Intensity-dependent Rabi model: can a converged truncation be trusted?

A doublet (σz = ±1, σ₊ = σ₋† = |↑⟩⟨↓|) couples to an untruncated oscillator a. In units of a's quantum,
H = a†a + 4σz + 0.48(a√(a†a) + √(a†a)a†)(σ₊ + σ₋).
Among the states that H connects to |0,↓⟩ (no quanta), the lowest level seems to settle when a few are kept. Is that plateau the sector's ground energy?

Bounds are rounded outwards (lower ones down, upper ones up). Gaps and percentages come from the printed numbers, and the percentage for the plateau is rounded up.

a√(a†a)σ₊ annihilates |0,↓⟩, and √(a†a)a†σ₊ and √(a†a)a†σ₋ alternately generate |0,↓⟩, |1,↑⟩, |2,↓⟩, |3,↑⟩, |4,↓⟩, …. In this chain d(n) = ⟨n|H|n⟩ and β(n) = ⟨n−1|H|n⟩², counting sites from 0.
|2j,↓⟩: d(2j) = 2j − 4, β(2j) = 0.2304(2j)².
|2j+1,↑⟩: d(2j+1) = (2j+1) + 4 = 2j + 5, β(2j+1) = 0.2304(2j+1)².
Thus d = −4, 5, −2, 7, 0, 9, 2, 11, … and β = 0, 0.2304, 0.9216, 2.0736, 3.6864, 5.76, 8.2944, 11.2896, ….

Cut after sites 1, 2, 3, 4, 6 and 8, the chain gives the upper bounds −4.02552759, −4.02687761, −4.02702361, −4.02703840, −4.02704072 and −4.02704077.

Further along, a flat wave of alternating sign has about this energy:
n | (d(n) + d(n+1))/2 | β(n+1) | β(n+2) | mean d minus both √β
2 | 2.5 | 2.0736 | 3.6864 | −0.860
4 | 4.5 | 5.76 | 8.2944 | −0.780
10 | 10.5 | 27.8784 | 33.1776 | −0.540
20 | 20.5 | 101.6064 | 111.5136 | −0.140
40 | 40.5 | 387.3024 | 406.4256 | 0.660
100 | 100.5 | 2350.3104 | 2397.0816 | 3.06
200 | 200.5 | 9308.3904 | 9401.2416 | 7.06
400 | 400.5 | 37048.5504 | 37233.5616 | 15.1

For any weight q > 0, a link can lower the energy by at most qψ(n)² + (β/q)ψ(n−1)², by a completed square. So H ≥ diag R, with R(n) = d(n) − q(n) − β(n+1)/q(n+1) and q(0) = 0. The weights q(2j) = 0.64(2j) and q(2j+1) = 0.64(2j+1) give
R(2j) = 2j − 4 − 0.64(2j) − 0.36(2j+1) = −4.36,
R(2j+1) = 2j + 5 − 0.64(2j+1) − 0.36(2j+2) = 3.64.
So the lowest energy is E ≥ R(0) = −4.36.

Now keep up to 8 sites exact. For the tail, q(2j) = 0.48(2j) and q(2j+1) = 0.5(2j+1) give
R(2j) = 2j − 4 − 0.48(2j) − 0.4608(2j+1) = 0.1184j − 4.4608,
R(2j+1) = 2j + 5 − 0.5(2j+1) − 0.48(2j+2) = 0.04j + 3.54.
Beyond site 7, R(n) ≥ R(8) = −3.9872 ≥ x = −4.02706, so there the pivots of H − x, eliminated inwards by p(n) = d(n) − x − β(n+1)/p(n+1), are at least q(n). From q(8) = 3.84, rounding down:
p(7): 15.02706 − 14.7456/3.84 → 11.18706
p(6): 6.02706 − 11.2896/11.18706 → 5.01789
p(5): 13.02706 − 8.2944/5.01789 → 11.37409
p(4): 4.02706 − 5.76/11.37409 → 3.52064
p(3): 11.02706 − 3.6864/3.52064 → 9.97997
p(2): 2.02706 − 2.0736/9.97997 → 1.81928
p(1): 9.02706 − 0.9216/1.81928 → 8.52048
p(0): 0.02706 − 0.2304/8.52048 → 0.00001
All are positive, so E ≥ −4.02706. Each row below is a separate certificate, whose pivots keep more digits than the worked ones. With S = d(0) − E ≈ 0.0270:
last site kept | lower (pivots) | upper (chain cut there) | gap/S | time
1 | −4.35 (tail) | −4.02 | 12 | 5 ms
2 | −4.23 (tail) | −4.02 | 7.8 | 4 ms
3 | −4.23 (tail) | −4.02 | 7.8 | 3 ms
4 | −4.106 (tail) | −4.027 | 2.9 | 4 ms
6 | −4.02704116 | −4.02704072 | 1.6e-5 | 4 ms
7 | −4.027040787 | −4.027040766 | 7.8e-7 | 4 ms
(tail): set by the least R further out.

So the plateau is the lowest level, to within 0.00007% of S. The last trial state peaks on site 0, |0,↓⟩, with ⟨a†a⟩ ≈ 0.00500 and ⟨σz⟩ ≈ −0.994 (uncertified). The first bound is short by 1233% of S.